Pair creation of bosons on an open chain of three sites

The a are boson annihilation operators. Enclose the lowest eigenvalue E₀ of
  (a) H = 11a₁†a₁ + 11a₂†a₂ + 11a₃†a₃ + (4a₁a₂ + 4a₂a₃ + h.c.)
  (b) H = 5a₁†a₁ + 8a₂†a₂ + 5a₃†a₃ + (2a₁a₂ + 2a₂a₃ + h.c.)
  (c) H = 10a₁†a₁ + 10a₂†a₂ + 10a₃†a₃ + (3a₁a₂ + 3a₂a₃ + h.c.)

Bounds are rounded outwards (lower ones down, upper ones up). Percentages come from the rounded numbers as printed.

(a) Write |A|² for A†A, and share each pair term between the squares of its two sites:
  |5a₁ + a₂†|² = 1 + 25a₁†a₁ + a₂†a₂ + (5a₁a₂ + h.c.)
  |a₁† + 5a₂ + a₃†|² = 2 + a₁†a₁ + 25a₂†a₂ + a₃†a₃ + (5a₁a₂ + a₃†a₁ + 5a₂a₃ + h.c.)
  |a₂† + 5a₃|² = 1 + a₂†a₂ + 25a₃†a₃ + (5a₂a₃ + h.c.)
Subtracting these from H with weights 2/5, 2/5, 2/5 leaves R, where
  5R = −8 + 3a₁†a₁ + a₂†a₂ + 3a₃†a₃ − (2a₃†a₁ + h.c.).
Its quadratic part is diagonally dominant, hence nonnegative, so E₀ ≥ −8/5 = −1.6.

For an upper bound, take (6 − a₁†a₂† − a₂†a₃†)|0⟩. With amplitudes v₀ and vᵢⱼ, pair couplings g and frequencies ω, the energy is 2v₀Σ gᵢⱼvᵢⱼ + Σ (ωᵢ + ωⱼ)vᵢⱼ² over the squared norm. So ⟨H⟩ = [12·(−8) + 22 + 22]/38 = −26/19 ≤ −1.3684.

Hence −1.6 ≤ E₀ ≤ −1.3684, a gap of 17% of the trial energy's depth below the vacuum (at 0). Numerically (uncertified) E₀ ≈ −1.5660, so the upper bound has 85% of the slack.

(b) Take
  |8a₁ + a₂†|² = 1 + 64a₁†a₁ + a₂†a₂ + (8a₁a₂ + h.c.)
  |3a₁† + 14a₂ + 3a₃†|² = 18 + 9a₁†a₁ + 196a₂†a₂ + 9a₃†a₃ + (42a₁a₂ + 9a₃†a₁ + 42a₂a₃ + h.c.)
  |a₂† + 8a₃|² = 1 + a₂†a₂ + 64a₃†a₃ + (8a₂a₃ + h.c.)
Subtracting these from H with weights 1/16, 1/28, 1/16 leaves R, where
  56R = −43 + 38a₁†a₁ + 49a₂†a₂ + 38a₃†a₃ − (18a₃†a₁ + h.c.).
Its quadratic part is diagonally dominant, hence nonnegative, so E₀ ≥ −43/56 ≥ −0.7679.

For an upper bound, take (7 − a₁†a₂† − a₂†a₃†)|0⟩. So ⟨H⟩ = [14·(−4) + 13 + 13]/51 = −10/17 ≤ −0.5882.

Hence −0.7679 ≤ E₀ ≤ −0.5882, a gap of 31% of the trial energy's depth below the vacuum (at 0). Numerically E₀ ≈ −0.6477, so the lower bound has 67% of the slack.

(c) Take
  |6a₁ + a₂†|² = 1 + 36a₁†a₁ + a₂†a₂ + (6a₁a₂ + h.c.)
  |a₁† + 6a₂ + a₃†|² = 2 + a₁†a₁ + 36a₂†a₂ + a₃†a₃ + (6a₁a₂ + a₃†a₁ + 6a₂a₃ + h.c.)
  |a₂† + 6a₃|² = 1 + a₂†a₂ + 36a₃†a₃ + (6a₂a₃ + h.c.)
Subtracting these from H with weights 1/4, 1/4, 1/4 leaves R, where
  4R = −4 + 3a₁†a₁ + 2a₂†a₂ + 3a₃†a₃ − (a₃†a₁ + h.c.).
Its quadratic part is diagonally dominant, hence nonnegative, so E₀ ≥ −1.

For an upper bound, take (7 − a₁†a₂† − a₂†a₃†)|0⟩. So ⟨H⟩ = [14·(−6) + 20 + 20]/51 = −44/51 ≤ −0.8627.

Hence −1 ≤ E₀ ≤ −0.8627, a gap of 16% of the trial energy's depth below the vacuum (at 0). Numerically E₀ ≈ −0.9446, so the upper bound has 60% of the slack.